Two electrons in an elliptic quantum dot

Two electrons in a trap with frequencies 1 and 2.5 have the relative Hamiltonian H = p² + ¼[x² + 6.25y²] + λ/r on ℝ², in oscillator units, with λ = 9. E₁ ≤ E₂ ≤ … are its singlet levels that are odd in x and odd in y.

Bounds, including ρ, are rounded outwards (lower ones down, upper ones up). Gaps come from the printed numbers.

At λ = 0, the levels (i + ½) + 2.5(j + ½), with i odd and j odd, begin with 5.25 at (1, 1), 7.25 at (3, 1), 9.25 at (5, 1), 10.25 at (1, 3), 11.25 at (7, 1), 12.25 at (3, 3) and 13.25 at (9, 1). The tangent 9/r ≥ 13.5/2.82 − 4.5r²/2.82³ takes 0.80265 off each squared trap frequency, leaving modes 0.44424 and 2.33396. So E₁ ≥ 8.954 from 4.78723 + 1.5 × 0.44424 + 1.5 × 2.33396 and E₂ ≥ 9.843 from 4.78723 + 3.5 × 0.44424 + 1.5 × 2.33396.

Trial functions are rᵏ sin lθ exp(−0.4r²), with θ the angle from the x axis and |l| ≤ k ≤ D. H sends rᵏ to (l² − k²)rᵏ⁻² + λrᵏ⁻¹ + (1.6k + 1.6)rᵏ + (0.9225 − 1.3125 cos²θ)rᵏ⁺², and between l = 2, 4 and 6, cos²θ has diagonal 1/2, 1/2, 1/2 and couplings 1/4 and 1/4.

Levels rise with λ, and if Eₙ₊₁ ≥ ρ, a state with mean η < ρ and variance σ² proves Eₙ ≥ η − σ²/(ρ − η). So start from E₇ ≥ 13.25, and raise λ while the Ritz value of E₆ (D = 28) stays under that.
λ | Ritz values just below η | η − σ²/(ρ − η) | from here on
2.25 | 8.26, 10.14, 11.31, 12.06 | 13.1427 − (2.7×10⁻⁷)/(13.25 − 13.1427) | E₆ ≥ 13.142
5 | 7.77, 9.44, 11.19, 12.50 | 13.0308 − (4.4×10⁻⁶)/(13.142 − 13.0308) | E₅ ≥ 13.03
6.25 | 8.32, 9.95, 11.66 | 13.0068 − (2.5×10⁻⁷)/(13.03 − 13.0068) | E₄ ≥ 13.006

At λ = 9, take ρ = 13.006. On the lowest three Ritz vectors, each negative eigenvalue μ of H − ρ against (H − ρ)² gives one of Lehmann's lower bounds ρ + 1/μ, from E₃ down. E₁'s gap is relative to its Coulomb shift 4.17.
D | functions | E₃ | E₂ | E₁ | σ² for E₁ | gap | time
4 | 4 | [9.79, 15.69] | ≤ 13.185 | ≤ 9.928 | 1.6 | – | 7 ms
6 | 9 | [10.24, 14.45] | [8.95, 11.82] | ≤ 9.558 | 0.68 | – | 10 ms
8 | 16 | [10.92, 13.56] | [9.39, 11.29] | ≤ 9.450 | 0.22 | – | 10 ms
12 | 36 | [11.09, 12.78] | [9.43, 11.05] | [8.90, 9.43] | 0.0093 | 13% | 20 ms
16 | 64 | [12.44, 12.68] | [11.0233, 11.0268] | [9.419552, 9.419602] | 0.00017 | 0.0012% | 30 ms
24 | 144 | [12.66563, 12.66577] | [11.02639564, 11.02639631] | [9.419593374, 9.419593380] | 1.7×10⁻⁸ | 1.4×10⁻⁷% | 0.097 s
For E₁ alone, ρ = 9.843 would have served too. E₁'s trial state has weights 0.5374, 0.3514, 0.0927, 0.0161, 0.0022, 0.0002 in l = 2, 4, 6, 8, 10, 12, and under 0.0001 in each other l.